The bottom of a frustrated band on an infinite decorated chain of four sites per cell

The operator cᵢ† puts a particle on site i. H is the sum of h over all shifts of the site numbers by multiples of 4. Enclose the lowest one-particle energy E₀ for
  (a) h = (−c₁†c₃ − c₁†c₄ − c₁†c₆ + c₂†c₄ − c₃†c₄ − c₄†c₅ + c₄†c₆ + c₄†c₈ + h.c.) + c₂†c₂ − c₄†c₄
  (b) h = (c₁†c₃ − c₁†c₄ − c₁†c₆ + c₂†c₄ − c₃†c₄ + c₄†c₅ − 2c₄†c₆ − 2c₄†c₈ + h.c.) + 2c₁†c₁ − c₄†c₄
  (c) h = (−c₁†c₃ − 2c₁†c₄ − 2c₁†c₆ + c₂†c₄ − 2c₃†c₄ + c₄†c₅ + c₄†c₆ − c₄†c₈ + h.c.) + 2c₂†c₂ − c₃†c₃ + 2c₄†c₄
  (d) h = (c₁†c₃ − c₁†c₄ + c₁†c₆ + c₂†c₄ + c₃†c₄ + c₄†c₅ + c₄†c₆ + c₄†c₈ + h.c.) + c₁†c₁

Bounds are rounded outwards (lower ones down, upper ones up). Percentages come from the rounded numbers as printed.

(a) For amplitudes that gain a phase z = exp(ik) per cell, H becomes
  [0, −z, −1, −1 − z⁻¹]
  [−z⁻¹, 1, 0, 1 + z⁻¹]
  [−1, 0, 0, −1]
  [−1 − z, 1 + z, −1, −1 + z + z⁻¹]
Making every hopping negative can only lower E₀, as replacing ψ by |ψ| shows. The least ratio Hψ/ψ of any positive ψ is then a lower bound (Barta). With all hoppings negative and z = 1, (5, 4, 3, 9) goes to (−25, −19, −14, −48), so E₀ ≥ −16/3 ≥ −5.34.

With the true signs, and x = cos k in [−1, 1], the leading minors of H + 3.4 are
  3.4
  13.96
  43.064
  13.6x² + 41.888x + 31.5536 ≥ 3.2656, least at x = −1
The last is never negative and the others are positive, so by Sylvester's criterion E₀ ≥ −3.4. But det(H + 3.3) = 13.2x² + 36.894x + 22.2721 is −1.4219 at x = −1, so a level lies below −3.3.

Hence −3.4 ≤ E₀ ≤ −3.3, a gap of 3.0% of the upper bound's depth below the spectrum's mean (at 0). Numerically (uncertified) E₀ ≈ −3.3322, so the lower bound has 68% of the slack.

(b) Now H(z) is
  [2, −z, 1, −1 + z⁻¹]
  [−z⁻¹, 0, 0, 1 − 2z⁻¹]
  [1, 0, 0, −1]
  [−1 + z, 1 − 2z, −1, −1 − 2z − 2z⁻¹]
With all hoppings negative and z = 1, (2, 3, 2, 6) goes to (−13, −20, −8, −45), so E₀ ≥ −15/2 = −7.5.

With the true signs, the leading minors of H + 5.4 are
  7.4
  38.96
  204.984
  −21.6x² − 586.176x + 613.8496 ≥ 6.0736, least at x = 1
So E₀ ≥ −5.4. But det(H + 5.3) = −21.2x² − 551.688x + 557.8451 is −15.0429 at x = 1, so a level lies below −5.3.

Hence −5.4 ≤ E₀ ≤ −5.3, a gap of 1.8% of the upper bound's depth below the spectrum's mean (at 1/4). Numerically E₀ ≈ −5.3723, so the upper bound has 72% of the slack.

(c) Now H(z) is
  [0, −2z, −1, −2 + z⁻¹]
  [−2z⁻¹, 2, 0, 1 + z⁻¹]
  [−1, 0, −1, −2]
  [−2 + z, 1 + z, −2, 2 − z − z⁻¹]
With all hoppings negative and z = 1, (8, 5, 6, 9) goes to (−43, −24, −32, −46), so E₀ ≥ −43/8 ≥ −5.38.

With the true signs, the leading minors of H + 3.6 are
  3.6
  16.16
  36.416
  −20.8x² + 9.488x + 44.1696 ≥ 13.8816, least at x = −1
So E₀ ≥ −3.6. But det(H + 3.5) = −20x² + 14.25x + 28.1875 is −6.0625 at x = −1, so a level lies below −3.5.

Hence −3.6 ≤ E₀ ≤ −3.5, a gap of 2.4% of the upper bound's depth below the spectrum's mean (at 3/4). Numerically E₀ ≈ −3.5316, so the lower bound has 68% of the slack.

(d) Now H(z) is
  [1, z, 1, −1 + z⁻¹]
  [z⁻¹, 0, 0, 1 + z⁻¹]
  [1, 0, 0, 1]
  [−1 + z, 1 + z, 1, z + z⁻¹]
With all hoppings negative and z = 1, (5, 5, 3, 9) goes to (−21, −23, −14, −41), so E₀ ≥ −14/3 ≥ −4.67.

With the true signs, the leading minors of H + 3.6 are
  4.6
  15.56
  52.416
  14.4x² + 104.832x + 92.4976 ≥ 2.0656, least at x = −1
So E₀ ≥ −3.6. But det(H + 3.5) = 14x² + 96.25x + 76.6875 is −5.5625 at x = −1, so a level lies below −3.5.

Hence −3.6 ≤ E₀ ≤ −3.5, a gap of 2.7% of the upper bound's depth below the spectrum's mean (at 1/4). Numerically E₀ ≈ −3.5743, so the upper bound has 74% of the slack.